A moment hierarchy for spins 1 on a polyhedron of 4 triangles and 8 quadrilaterals

All 12 sites have spin s = 1. H = Σ J Sᵢ·Sⱼ over 22 bonds:
J = 1 on the path 1–2–…–12, 1–4, 1–5, 2–6, 3–6, 3–11, 4–12, 5–8, 7–9, 7–11, 8–12, 10–12
It has 531,441 states and 8 site symmetries. Enclose its ground-state energy E₀.

Bounds are rounded outwards (lower ones down, upper ones up). Gaps and percentages come from the printed bounds.

Luttinger–Tisza. As a matrix, J + diag(μ) ⪰ 0 for μ = 1.75 on {1,2,9,10} and 3 on {3…8,11,12}. Then H + ½Σ μSᵢ² is a sum of squares, and E₀ ≥ −½Σ μ s(s+1) = −½(4×1.75×2 + 8×3×2) ≥ −31.000. With s² instead, unentangled states have ⟨H⟩ ≥ −15.500.

Or split H into solvable pieces and their symmetry images, and add up the minima. S(A) sums the spins on the sites A:
  0.5 S₃·S(2,4,6,11) ≥ −0.5×1×(4 + 1) = −2.5 [8 images]
  0.5 S₁·S(2,4,5) ≥ −0.5×1×(3 + 1) = −2; likewise S₂·S(1,3,6), S₉·S(7,8,10) and S₁₀·S(9,11,12)
Pairs in several pieces get their full J: 2×0.5 = 1 on 1–2, 1–4, 3–4, 3–6, 3–11 (and pairs equivalent by symmetry). So E₀ ≥ −8×2.5 − 4×2 = −28. Luttinger–Tisza's optimum would make 0.5 S₃·S(2,4,6,11) ≈ −3.00, below its minimum.

From above, couple spins of sizes a and b to c (a ⊗ b → c), step by step. In a coupled state Sᵢ acts as gᵢS(A) (projection theorem), with g = 1 at first. Joining A to B adds the energy K times the product S(A)·S(B), where K = Σ J gᵢgⱼ over the bonds between them:
  Align S(3,5,7) to 3: g = 1/3.
  Align S(4,8,11) to 3: g = 1/3.
  S₁ with S₂, 1 ⊗ 1 → 0: product (0 − 2 − 2)/2 = −2, K = 1, energy −2.
  S(4,8,11) with S₁₂, 3 ⊗ 1 → 2: product (6 − 12 − 2)/2 = −4, K = 3×1×(1/3) = 1, energy −4; g scales by (12 − 4)/6 = 4/3 and −1/3.
  S₉ with S₁₀, 1 ⊗ 1 → 0: product (0 − 2 − 2)/2 = −2, K = 1, energy −2.
  S(4,8,11,12) with S₆, 2 ⊗ 1 → 3: product (12 − 6 − 2)/2 = 2, K = 0, energy 0; g scales by (6 + 2)/12 = 2/3 and 1/3.
  S(3,5,7) with S(4,6,8,11,12), 3 ⊗ 3 → 0: product (0 − 12 − 12)/2 = −12, K = 6×1×(8/27)×(1/3) + 3×1×(1/3)×(1/3) = 25/27, energy −100/9.
So E₀ ≤ −2×2 − 4 − 100/9 = −172/9, with S = 0.

Matrix-product states of spin 0 keeping 10, 30 and 100 multiplets (0.6 s) certify E₀ ≤ −21.140, −21.186 and −21.187. From below, minimize ⟨H⟩ over moments that obey ⟨O†O⟩ ≥ 0 for O in a growing span of operators, and two commutator conditions that any ground state meets. Quadratics are Sᵢ·Sⱼ, Sᵢ×Sⱼ and the symmetric traceless tensors SᵢᵃSⱼᵇ (also with i = j). Gaps are relative to the best trial energy, −21.187:
  the identity and the 12 spins, which is Luttinger–Tisza with the best μ (12 moments, <0.1 s): E₀ ≥ −31.000, gap 46%
  + quadratics on the 22 bonds (141 moments, <0.1 s): E₀ ≥ −22.134, gap 4.5%
  + quadratics on 50 pairs within distance 2 (307 moments, 0.2 s): E₀ ≥ −21.944, gap 3.6%
  + quadratics on all 66 pairs (321 moments, 0.2 s): E₀ ≥ −21.887, gap 3.3%
  + ⟨[H, Sᵢ·Sⱼ×Sₖ]⟩ = 0 (321 moments, 0.3 s): E₀ ≥ −21.843, gap 3.1%
  + ⟨[O†, [H, O]]⟩ ≥ 0 (321 moments, 1 s): E₀ ≥ −21.702, gap 2.4%
  + Sᵢ(Sⱼ·Sₖ) and Sᵢ·Sⱼ×Sₖ on connected sites (2132 moments, 6 s): E₀ ≥ −21.288, gap 0.48%
So −1.7740 ≤ E₀/12 ≤ −1.7655. Entanglement gains at least −15.5 + 21.187 = 5.687, and the enclosure's width, 0.101, is 1.8% of that.

The quadratics gain 9.113 in reaching −21.887. That bound falls to −22.529 (7% of the gain lost) without Sᵢ·Sⱼ, falls to −26.102 (46% of the gain lost) without Sᵢ×Sⱼ and falls to −21.940 (under 1% of the gain lost) without the tensors.

Uncertified mean ⟨Sᵢ·Sⱼ⟩ in the last relaxation (trial state in brackets), for 46 of the 66 pairs:
  distance 1: −1.737 (−1.768) on 2 pairs like 1–2, −0.520 (−0.482) on 8 pairs like 1–4, −1.298 (−1.312) on 4 pairs like 3–4, −0.895 (−0.929) on 4 pairs like 3–6, −1.221 (−1.208) on 4 pairs like 3–11
  distance 2: 0.401 (0.377) on 8 pairs like 1–3, 0.136 (0.109) on 8 pairs like 1–8
  distance 3: −0.141 (−0.118) on 8 pairs like 1–7
The pieces' gap of 32% arises as the trial state's unrounded correlations give 0.5 S₃·S(2,4,6,11) ≈ −1.97 against −2.5 and 0.5 S₁·S(2,4,5) ≈ −1.37 against −2.

With ⟨H⟩ at most the trial energy, quadratics and commutators certify that in any ground state ⟨Sᵢ·Sⱼ⟩, averaged over the 8 pairs like 1–4, is in [−0.863, −0.321], out of [−2, 1]. Likewise S(S+1) ≤ 2.3, so the total spin is at most 1.